Density-matrix bounds for diphosphorus (P₂) as its bond stretches, (6e, 6o)

The bond length is set to r = 1.6, 1.89, 2.3, 2.7, 3.2, 3.8 and 4.7 Å. At each point H is the Coulomb Hamiltonian of 6 electrons in the 6 natural orbitals of a ¹Ag CASSCF/def2-SVP solution, with 12 inner orbitals (4 ag, 1 b₂g, 1 b₃g, 4 b₁u, 1 b₂u, 1 b₃u) kept full. This finite model is defined by its integrals in double precision, and its lower bounds say nothing about the continuum.

Orbitals at 1.89 Å (D2h labels; main atomic weights):
1 (ag): σ; P 3p 94%
2 (b₂u), 3 (b₃u): π; P 3p 99%
4 (b₂g), 5 (b₃g): π*; P 3p 99%
6 (b₁u): σ*; P 3p 73%, P 3s 24%

E(r) is H's lowest singlet eigenvalue, in millihartree (mEh) from −681.244 hartree. The correlation energy will mean its depth below the restricted Hartree–Fock solution of H that is reached from Φ, the closed-shell determinant of these orbitals with most weight in that state. How do the lower bounds hold up along this path, and do MP2 or coupled cluster fall below them?

Energy bounds are rounded outwards (lower ones down, upper ones up), and MP2, CCSD and CCSD(T) energies towards E. The bounds' gaps, and the percentages that follow, come from the printed numbers, and are rounded up where marked ≤.

⟨H⟩ is linear in the one- and two-electron density matrices (the moments), so its minimum under conditions that every state obeys is a lower bound, here certified in interval arithmetic. The minimizing moments are called the optimum. With annihilators a, occupations n = a†a and their total N, ⟨B†B⟩ ≥ 0 for any linear combination B of monomials aa (D), a†a† (Q) or a†a (G). For aaa (T1) or a†aa (T2), the three-electron terms cancel in ⟨B†B + BB†⟩ ≥ 0. The moments are spin-invariant, and obey the sum rules ⟨X(N − 6)⟩ = ⟨XS_z⟩ = 0 for X = 1 or a†a.

Full CI gives the trial state Ψ (¹Ag), which is numerically exact, so the gaps below are the lower bounds' own slack.
r | natural occupations | weight of Φ | correlation energy | E ≤
1.6 Å | 1.99 1.96 1.96 0.04 0.04 0.01 | 0.95 | 56.6 | 28.675
1.89 Å | 1.98 1.91 1.91 0.09 0.09 0.03 | 0.91 | 84.0 | −83.949
2.3 Å | 1.94 1.76 1.76 0.24 0.24 0.06 | 0.76 | 140 | −41.32
2.7 Å | 1.83 1.46 1.46 0.54 0.54 0.18 | 0.47 | 215 | 13.63
3.2 Å | 1.52 1.16 1.16 0.84 0.84 0.48 | 0.20 | 323 | 40.432
3.8 Å | 1.24 1.05 1.05 0.95 0.95 0.76 | 0.10 | 427 | 47.286
4.7 Å | 1.07 1.01 1.01 0.99 0.99 0.93 | 0.07 | 517 | 48.907

Lower bounds, with each gap as a share of the correlation energy:
r | DQ | DQG | DQG+T1 | DQG+T1+T2
1.6 Å | −210 (422%) | 26.998 (3.0%) | 27.521 (2.0%) | 28.428 (0.44%)
1.89 Å | −478 (469%) | −87.61 (4.4%) | −86.62 (3.2%) | −84.673 (0.86%)
2.3 Å | −724 (488%) | −50.18 (6.3%) | −46.64 (3.8%) | −43.40 (1.5%)
2.7 Å | −921 (435%) | 3.41 (4.8%) | 9.05 (2.1%) | 11.47 (1.0%)
3.2 Å | −1104 (354%) | 34.15 (1.9%) | 39.191 (0.38%) | 40.009 (0.13%)
3.8 Å | −1253 (305%) | 45.498 (0.42%) | 47.222 (0.015%) | 47.260 (0.0061%)
4.7 Å | −1404 (281%) | 48.750 (0.030%) | 48.906 (≤ 0.00020%) | 48.906 (≤ 0.00020%)
mean seconds | 0.02 | 0.04 | 0.06 | 0.1

Next is the DQG optimum, uncertified. An eigenvalue is the least value of a condition's mean square over B with coefficients of norm 1 (– if above −10⁻⁵).
r | DQG gap | largest difference from Ψ's occupations | T1 eigenvalue | T2 eigenvalue | gap closed by T1
1.6 Å | 1.677 | 0.0032 | −0.0015 | −0.0022 | 31%
1.89 Å | 3.661 | 0.011 | −0.0030 | −0.0053 | 27%
2.3 Å | 8.86 | 0.0089 | −0.016 | −0.028 | 40%
2.7 Å | 10.22 | 0.019 | −0.021 | −0.044 | 55%
3.2 Å | 6.282 | 0.056 | −0.057 | −0.074 | 80%
3.8 Å | 1.788 | 0.059 | −0.065 | −0.11 | 96%
4.7 Å | 0.157 | 0.022 | −0.072 | −0.13 | 99.4%

At 1.89 Å, Ψ has the leading weights |222000⟩ 0.905, |220200⟩ 0.024, |202020⟩ 0.024 (digits are occupations of that point's natural orbitals, in order). The DQG optimum violates T1, for example on orbitals 2 [π] and 5 [π*]. For B = a₅↓a₅↑a₂↑ (braces are anticommutators), {B†, B} = n₂↑n₅↑n₅↓ + (1−n₂↑)(1−n₅↑)(1−n₅↓) = 1 − n₂↑ − n₅↑ − n₅↓ + n₂↑n₅↑ + n₂↑n₅↓ + n₅↑n₅↓ has the mean 0.0012 in Ψ, but −0.0006 in that optimum. Alone, this inequality gives E ≥ −87.59, closing 0.5% of the gap.

That optimum also violates T2, for example on orbitals 1 [σ], 5 [π*] and 6 [σ*]. For B = a†₅↓a₆↑a₁↑, {B†, B} = n₁↑(1−n₅↓)n₆↑ + (1−n₁↑)n₅↓(1−n₆↑) = n₅↓ − n₁↑n₅↓ + n₁↑n₆↑ − n₅↓n₆↑ has the mean 0.0010 in Ψ, but −0.0005 in that optimum. Alone, this inequality gains next to nothing.

At 2.7 Å, where the DQG gap is largest in mEh, Ψ has the leading weights |222000⟩ 0.472, |211110⟩ 0.121, |220200⟩ 0.118. The DQG optimum violates T1, for example on orbitals 1 [σ], 3 [π], 4 [π*] and 6 [σ*]. Take B₁ = a₄↑a₁↓a₁↑ and B₂ = a₆↑a₃↓a₁↑.
rounded mean of | Ψ | DQG
{B₁†, B₁} = n₁↑n₁↓n₄↑ + (1−n₁↑)(1−n₁↓)(1−n₄↑) = 1 − n₁↑ − n₁↓ − n₄↑ + n₁↑n₁↓ + n₁↑n₄↑ + n₁↓n₄↑ | 0.253 | 0.262
{B₂†, B₂} = n₁↑n₃↓n₆↑ + (1−n₁↑)(1−n₃↓)(1−n₆↑) | 0.031 | 0.005
{B₁†, B₂} = [n₁↑ + (1−n₁↑)]a†₁↓a†₄↑a₆↑a₃↓ = a†₁↓a†₄↑a₆↑a₃↓ | −0.076 | −0.065
In the last column the cross term's size exceeds the Cauchy–Schwarz limit √(0.262×0.005) = 0.036. For B = B₁ + 3B₂, ⟨B†B + BB†⟩ = 0.262 + 9×0.005 − 6×0.065 = −0.083, against 0.076 in Ψ. Alone, this 2×2 block gives E ≥ 3.60, closing 1.9% of the gap.

That optimum also violates T2, for example on orbitals 1 [σ], 3 [π] and 6 [σ*]. Take B₁ = a†₃↓a₆↓a₁↑ and B₂ = a†₃↑a₆↑a₁↑.
rounded mean of | Ψ | DQG
{B₁†, B₁} = n₁↑(1−n₃↓)n₆↓ + (1−n₁↑)n₃↓(1−n₆↓) = n₃↓ − n₁↑n₃↓ + n₁↑n₆↓ − n₃↓n₆↓ | 0.010 | 0.006
{B₂†, B₂} = n₁↑(1−n₃↑)n₆↑ + (1−n₁↑)n₃↑(1−n₆↑) | 0.031 | 0.005
{B₁†, B₂} = −[n₁↑ + (1−n₁↑)]a†₃↑a†₆↓a₆↑a₃↓ = −a†₃↑a†₆↓a₆↑a₃↓ | 0.001 | −0.016
In the last column the cross term's size exceeds the Cauchy–Schwarz limit √(0.006×0.005) = 0.005. For B = B₁ + B₂, ⟨B†B + BB†⟩ = 0.006 + 0.005 − 2×0.016 = −0.021, against 0.043 in Ψ. Alone, this 2×2 block gives E ≥ 3.58, closing 1.7% of the gap.

At 4.7 Å, Ψ has the leading weights |211110⟩ 0.093, |121101⟩ 0.084, |112011⟩ 0.084. The DQG optimum violates T1, for example on orbitals 1 [σ], 3 [π], 4 [π*] and 6 [σ*]. Take B₁ = a₄↑a₁↓a₁↑ and B₂ = a₆↑a₃↓a₁↑.
rounded mean of | Ψ | DQG
{B₁†, B₁} = n₁↑n₁↓n₄↑ + (1−n₁↑)(1−n₁↓)(1−n₄↑) = 1 − n₁↑ − n₁↓ − n₄↑ + n₁↑n₁↓ + n₁↑n₄↑ + n₁↓n₄↑ | 0.334 | 0.503
{B₂†, B₂} = n₁↑n₃↓n₆↑ + (1−n₁↑)(1−n₃↓)(1−n₆↑) | 0.165 | 0.006
{B₁†, B₂} = [n₁↑ + (1−n₁↑)]a†₁↓a†₄↑a₆↑a₃↓ = a†₁↓a†₄↑a₆↑a₃↓ | 0.221 | 0.171
In the last column the cross term's size exceeds the Cauchy–Schwarz limit √(0.503×0.006) = 0.055. For B = B₁ − 2B₂, ⟨B†B + BB†⟩ = 0.503 + 4×0.006 − 4×0.171 = −0.157, against 0.110 in Ψ. Alone, this 2×2 block, the better of two tried, gives E ≥ 48.792, closing 27% of the gap.

MP2, CCSD (iterated from the CISD amplitudes) and CCSD(T) are floating-point values for the same H, on the restricted Hartree–Fock solution that Φ relaxes to. A value below a lower bound is marked with the first rung that shows it. Unmarked values lie above E.
r | HOMO–LUMO gap (hartree) | MP2 | CCSD | CCSD(T)
1.6 Å | 0.61 | 36.9 | 29.05 | 29.05
1.89 Å | 0.45 | −76.6 | −82.55 | −82.55
2.3 Å | 0.32 | −44.5 < DQG+T1+T2 | −37.1 | −37.1
2.7 Å | 0.24 | −13.5 < DQG | 5.6 < DQG+T1 | 5.6 < DQG+T1
3.2 Å | 0.18 | −51.1 < DQG | −34.4 < DQG | −34.4 < DQG
3.8 Å | 0.15 | −195.5 < DQG | −61.5 < DQG | −61.5 < DQG
4.7 Å | 0.11 | −547.1 < DQG | −69.7 < DQG | −69.7 < DQG
MP2 is below this H's exact energy at 2.3 Å, 2.7 Å, 3.2 Å, 3.8 Å and 4.7 Å, at 4.7 Å by at least 48.906 − (−547.1) = 596.006 mEh (115% of the correlation energy). CCSD is below this H's exact energy at 2.7 Å, 3.2 Å, 3.8 Å and 4.7 Å, at 4.7 Å by at least 48.906 − (−69.7) = 118.606 mEh (23% of the correlation energy). CCSD(T) is below this H's exact energy at 2.7 Å, 3.2 Å, 3.8 Å and 4.7 Å, at 4.7 Å by at least 48.906 − (−69.7) = 118.606 mEh (23% of the correlation energy).

One point's lower bound and another's upper bound enclose E(4.7 Å) − E(1.89 Å), which the trial energies put at 132.856.
conditions | at least | at most | width over that
DQG | 48.750 − (−83.949) = 132.699 | 48.907 − (−87.61) = 136.517 | 2.9%
DQG+T1 | 48.906 − (−83.949) = 132.855 | 48.907 − (−86.62) = 135.527 | 2.0%
DQG+T1+T2 | 48.906 − (−83.949) = 132.855 | 48.907 − (−84.673) = 133.58 | 0.55%
DQG proves that 1.89 Å is the lowest of these points in this orbital space, whereas DQ cannot rule out 1.6 Å, 2.3 Å, 2.7 Å, 3.2 Å, 3.8 Å or 4.7 Å.